Bounds on the magnetization curve of the mixed-spin (1/2, 1) Heisenberg antiferromagnet on the square-kagome lattice with centred squares, J = (1, 1/2, 3/4)

Spins 1/2 (A and B sites) and 1 (C sites) sit on the infinite square-kagome lattice with centred squares. Its 2D cell has seven sites (A1 to A4, B1, B2, C), and B1(0,−1) is B1 shifted by (0,−1) cells. Each cell's 16 bonds form three symmetry classes:
class 1, J₁ = 1: A1–B1, A1–B2, A2–B1(0,−1), A2–B2(1,0), A3–B1(0,−1), A3–B2, A4–B1, A4–B2(1,0) (making a connected net)
class 2, J₂ = 1/2: A1–A3, A1–A4, A2–A3, A2–A4 (making squares)
class 3, J₃ = 3/4: A1–C, A2–C, A3–C, A4–C (spokes, making four-arm stars)
H = Σ J Sᵢ·Sⱼ − h Σ Sᶻᵢ counts each bond once, with ħ = 1. Bound the ground-state energy per site e at every h ≥ 0, and the field h* at which all spins become polarized.

Decimal bounds and ranges are rounded outwards (lower ends down, upper ends up). Gaps and the trial energy's size come from the rounded bounds.

Let c₁, c₂, c₃ be the mean of ⟨S·S⟩ over each class, and m that of ⟨Sᶻ⟩, which by site letter is m = (4/7)m(A) + (2/7)m(B) + (1/7)m(C). Then e = (8/7)c₁ + (2/7)c₂ + (3/7)c₃ − hm. A piece with total spin T has Tᶻ ≤ T, so any rising line under its levels, plotted against T, is an operator inequality in Tᶻ. Averaged over the piece's symmetry copies, it holds for these means in any state. S₁, S₂, … are a piece's spins as listed, and a sum of spins shares its letter with its quantum number.

The bond A1–B1 has levels −3/4, 1/4 at T = 0, 1, so c₁ ≥ max[−3/4, m(A) + m(B) − 3/4].
The bond A1–A3 likewise gives c₂ ≥ max[−3/4, 2m(A) − 3/4].
The bond A1–C has levels −1, 1/2 at T = 1/2, 3/2, so c₃ ≥ max[−1, (3/2)m(A) + (3/2)m(C) − 7/4].
(a) On the triangle {A1, A3, B2}, T = S₁+S₂+S₃ gives S₁·S₂ + S₁·S₃ + S₂·S₃ = (1/2)T(T+1) − 9/8. Its lowest level for each T is −3/4, 3/4 at T = 1/2, 3/2, and Tᶻ averages to 2m(A) + m(B). So
  2c₁ + c₂ ≥ max[−3/4, 3m(A) + (3/2)m(B) − 3/2].
(b) On the square {A1, A3, B2, C} (opposite corners first), K = S₁+S₂, L = S₃+S₄ and T = K+L give K·L = (1/2)T(T+1) − (1/2)L(L+1) − (1/2)K(K+1). Its lowest level for each T is −5/2, −1, 3/2 at T = 1/2, 3/2, 5/2, and Tᶻ averages to 2m(A) + m(B) + m(C). So
  2c₁ + 2c₃ ≥ max[−5/2, 3m(A) + (3/2)m(B) + (3/2)m(C) − 13/4, 5m(A) + (5/2)m(B) + (5/2)m(C) − 19/4].
(c) On the bow tie {B1, A1, A4, A2(0,1), A3(0,1)}, K = S₂+S₃, L = S₄+S₅, M = K+L and T = S₁+M give 2S₁·M + S₄·S₅ + S₂·S₃ = T(T+1) − M(M+1) + (1/2)L(L+1) + (1/2)K(K+1) − 9/4. Its lowest level for each T is −5/2, −5/2, 5/2 at T = 1/2, 3/2, 5/2, and Tᶻ averages to 4m(A) + m(B). So
  8c₁ + 2c₂ ≥ max[−5/2, 20m(A) + 5m(B) − 10].
(d) On the braced square {A1, C, A3, A4}, K = S₃+S₄ and T = S₁+S₂+K give S₁·S₂ + S₁·K + S₂·K = (1/2)T(T+1) − (1/2)K(K+1) − 11/8. Its lowest level for each T is −2, −1/2, 2 at T = 1/2, 3/2, 5/2, and Tᶻ averages to 3m(A) + m(C). So
  2c₂ + 3c₃ ≥ max[−2, (9/2)m(A) + (3/2)m(C) − 11/4, (15/2)m(A) + (5/2)m(C) − 17/4].

Minimizing e under these, with c₁ ≤ 1/4, c₂ ≤ 1/4, c₃ ≤ 1/2, |m(A)| ≤ 1/2, |m(B)| ≤ 1/2 and |m(C)| ≤ 1, gives a broken line:
h | optimal c₁, c₂, c₃ | optimal m(A), m(B), m(C) | e ≥
0 to 9/5 | −3/8, 1/4, −5/6 | 23/144, 31/144, 1/48 | −5/7 − (157/1008)h
9/5 to 9/4 | −3/8, 1/4, −7/16 | 7/24, 1/12, 5/12 | −61/112 − (1/4)h
9/4 to 13/4 | −3/8, 1/4, −3/16 | 7/24, 1/12, 3/4 | −7/16 − (25/84)h
13/4 to 18/5 | −9/28, 1/4, −3/14 | 13/42, 5/42, 5/7 | −19/49 − (46/147)h
18/5 to 26/7 | −1/4, 1/8, −1/4 | 1/4, 1/4, 3/4 | −5/14 − (9/28)h
above 26/7 | 1/4, 1/4, 1/2 | 1/2, 1/2, 1 | 4/7 − (4/7)h
As e is concave in h, and its slope is at least −4/7, only the corners need proof, each by a positive combination of the inequalities. For example:
  h = 0: e = (2/7)(−c₂) + (2/7)(4c₁ + c₂) + (1/7)(2c₂ + 3c₃) ≥ −1/14 − 5/14 − 2/7 = −5/7
  h = 13/4: e = (2/7)(c₁ − m(A) − m(B)) + (1/42)(−c₂) + (2/21)(2c₃ − 3m(A) − 3m(C)) + (13/84)(4c₁ + 2c₂ − 6m(A) − 3m(B)) + (5/84)(4c₁ + 4c₃ − 6m(A) − 3m(B) − 3m(C)) ≥ −3/14 − 1/168 − 1/3 − 13/28 − 65/168 = −59/42
  h = 26/7: e = (36/49)(c₁ − m(A) − m(B)) + (23/196)(2c₃ − 3m(A) − 3m(C)) + (9/98)(4c₁ + 2c₂ − 6m(A) − 3m(B)) + (1/98)(4c₁ + 4c₃ − 10m(A) − 5m(B) − 5m(C)) + (5/196)(4c₂ + 6c₃ − 15m(A) − 5m(C)) ≥ −27/49 − 23/56 − 27/98 − 19/196 − 85/392 = −76/49

Trial states give upper bounds. In the cone state the spins have azimuth 0° at A1, 0° at A2, 0° at A3, 0° at A4, 180° at B1, 180° at B2, 180° at C in every cell, and one polar angle θ. So e ≤ −(3/7) sin²θ + (4/7) cos²θ − (4/7)h cos θ, which is least at cos θ = (2/7)h, up to 1.
State 1 has B1, B2 and C down and the rest up: c₁ = −1/4, c₂ = 1/4, c₃ = −1/2 and m = 0, so e ≤ −3/7.
State 2 has all spins up: c₁ = 1/4, c₂ = 1/4, c₃ = 1/2 and m = 4/7, so e ≤ 4/7 − (4/7)h.

The pieces are added one at a time below. Gaps are relative to 0.428, the size of the trial energy at h = 0. The last column is what the inequalities allow once e is at most the trial energy, before that is rounded.
h | e ≥ from bonds | with (a) | with (b) | with (c) | with (d) | e ≤ | gap | m over its saturated value
0 | −1.500 | −0.929 | −0.822 | −0.786 | −0.715 | −0.428 (state 1) | 67% | ≤ 0.53
1 | −1.572 | −1.108 | −0.965 | −0.929 | −0.871 | −0.510 (cone) | 84% | ≤ 0.68
2 | −1.643 | −1.286 | −1.108 | −1.072 | −1.045 | −0.755 (cone) | 68% | 0.03 to 0.82
3 | −1.715 | −1.465 | −1.340 | −1.331 | −1.331 | −1.163 (cone) | 39% | 0.26 to 0.95

Above h = 26/7 the lower bound equals the polarized state's energy, so h* ≤ 26/7. The cone is lower than that state up to h = 7/2. Small tilts εu, with u = −4, −4, −4, −4, 5, 5, 3 on A1, A2, A3, A4, B1, B2, C, do better. As Σ(uᵢ − uⱼ)² is 648, 0 and 196 by class, they change a cell's energy by ε²/2 times hΣSᵢuᵢ² − ΣJSᵢSⱼ(uᵢ − uⱼ)² = 66h − 471/2, which is negative for h < 157/44. So 3.568 ≤ h* ≤ 3.715.